A particle in a polyiamond of six triangles

·· ▲A ▼B ▲C
▲D ▼E ·· ▼F

These equilateral triangles of side 1 are joined along their common edges. Bound the lowest eigenvalue λ₁ of the continuum −∇² with hard walls. How much must be known about the higher levels?

Bounds are rounded outwards (lower ones down, upper ones up), and the tabulated levels μ are rounded down and Ritz values up. Gaps come from the printed bounds.

The area is 3√3/2, so Faber–Krahn gives λ₁ ≥ 6.993. Along the three lattice directions, chord lengths ℓ are at most (2, 2, 2) in B; (2, 2, 1) in A and C; (2, 1, 1) in D, E and F. Each chord costs at least π²/ℓ², |∇ψ|² is 2/3 of the three squared derivatives' sum, and no triangle has a smaller Σ1/ℓ² than the first, so λ₁ ≥ (2π²/3)(1/4 + 1/4 + 1/4) ≥ 4.934.

Crouzeix–Raviart functions are linear on each triangle and match only at edge midpoints. Their lowest level μ obeys μu = 16u − 4s, where s sums u over the other edges of an edge's two triangles. By Collatz–Wielandt, the largest s/u for any positive u on the 5 inner edges bounds μ from below:

edge | u | s | s/u ≤
AB | 8 | 7 + 7 = 14 | 1.750
AE | 7 | 8 + 4 = 12 | 1.715
BC | 7 | 8 + 4 = 12 | 1.715
CF | 4 | 7 | 1.750
DE | 4 | 7 | 1.750

So μ ≥ 16 − 4×7/4 = 9, from AB, CF and DE. Liu's bound 1/λ₁ ≤ 1/μ + (0.1893h)² allows for what such functions miss on triangles of side h. With h = 1 it gives λ₁ ≥ 6.805. From above, take a continuous piecewise linear ψ with these values on the lattice with h = 1/2, where dots lie on the wall:

         ·   ·   ·
       ·   8   7   ·
     ·   7   ·   4   ·
   ·   4   ·   ·   ·
 ·   ·   ·       ·

With Σψ² = 194 and Σψψ′ = 168 over neighbouring pairs, λ₁ ≤ 32(582 − 168)/(582 + 168) ≤ 17.67. On finer meshes, the same two methods give:

h | edges | μ | lower | upper | gap/upper | time
1/2 | 28 | 10.95 | 9.97 | 17.67 | 44% | 5 ms
1/4 | 128 | 12.144 | 11.82 | 14.29 | 17% | 8 ms
1/8 | 544 | 12.62 | 12.53 | 13.39 | 6.4% | 20 ms
1/16 | 2240 | 12.81 | 12.78 | 13.11 | 2.5% | 70 ms (also bounding λ₂ to λ₅)

The finest mesh also proves λ₂ ≥ ρ = 18. For a normalized trial state u of energy Λ < ρ and a field σ with div σ = −Λu, let η² = ∫|σ − ∇u|². Lehmann–Goerisch gives 1/λ₁ ≤ 1/Λ + ρη²/(Λ²(ρ − Λ)).

degree | triangles | η² | lower | upper Λ | gap/upper | time
2 | 24 | 0.56 | 11.4 | 13.37 | 15% | 7 ms
4 | 24 | 0.13 | 12.57 | 13.03 | 3.5% | 9 ms
2 | 60, graded | 0.13 | 12.61 | 13.07 | 3.5% | 9 ms
4 | 96, graded | 0.00064 | 12.9407 | 12.9430 | 0.018% | 20 ms

Keep degree 4 without grading, whose lowest Ritz values are 13.03, 18.11, 24.25 and 32.43. With n states, ρ must bound level n + 1 and exceed the n-th of these.

n | source of ρ | ρ | λ₁ ≥ | gap/13.03
1 | two equal discs (Krahn–Szegő) | 13.9 | 11.2 | 14%
1 | h = 1/2 | 14.5 | 11.8 | 9.4%
1 | h = 1/4 | 17.0 | 12.50 | 4.1%
1 | h = 1/16 | 18.0 | 12.57 | 3.5%
2 | h = 1/16 | 24.1 | 12.75 | 2.1%
4 | h = 1/16 | 40.4 | 12.83 | 1.5%